Onsager's bound for 7 line charges in a round harmonic trap

7 classical line charges (or point vortices) move in a plane, each of charge q = 1. A pair at distance r has the energy −qq′ ln r, and the trap gives each particle ρ²/2, where ρ is its distance from the centre. Enclose the lowest energy E₀.

Bounds are rounded outwards (lower ones down, upper ones up). Gaps come from the printed bounds.

Onsager's idea is to smear each charge over a disc of radius a. By Newton's theorem that can only lower the repulsions, and it adds the self-energy q²(1/8 − ½ ln a). The result is a charged fluid, whose energy is convex in its density, so it can't lie below the fluid's equilibrium.

The fluid. A layer that encloses the charge y balances at ρ² = y, and adds (y/2)(1 − ln y) per unit charge, whose integral is y²(3/8 − ¼ ln y). Here y runs from 0 to 7, so ρ runs from 0 to 2.6458 and the energy is −5.4624.

Smearing also raises a particle's trap energy by (1/4)qa². The two costs are least at a² = q, when the disc has the fluid's density, and then total q²(3/8 − ½ ln a). So a = 1, and with the unrounded a each particle costs 0.375. Subtracting 2.6250 gives E₀ ≥ −8.0874.

The best of 300 numerical descents gives −8.0874 ≤ E₀ ≤ −8.0292. Its particles lie at these ρ:
fluid | crystal | 2a | median distance to the nearest particle
0.00–2.65 | 1 at 0.00, 6 at 1.87 | 2.00 | 1.87

Overlapping discs account for 1.6% of the gap (uncertified, from unrounded values): 12 pairs within 2.00, the closest at 1.87. The rest is the smeared crystal's energy above the fluid's. Relative to Σq² = 7, the gap is 0.83%. Other shapes, each at its best size, do no better:
smearing | lower bound | gap
hollow rings | −8.426 | 5.7%
Gaussian clouds | −8.223 | 2.8%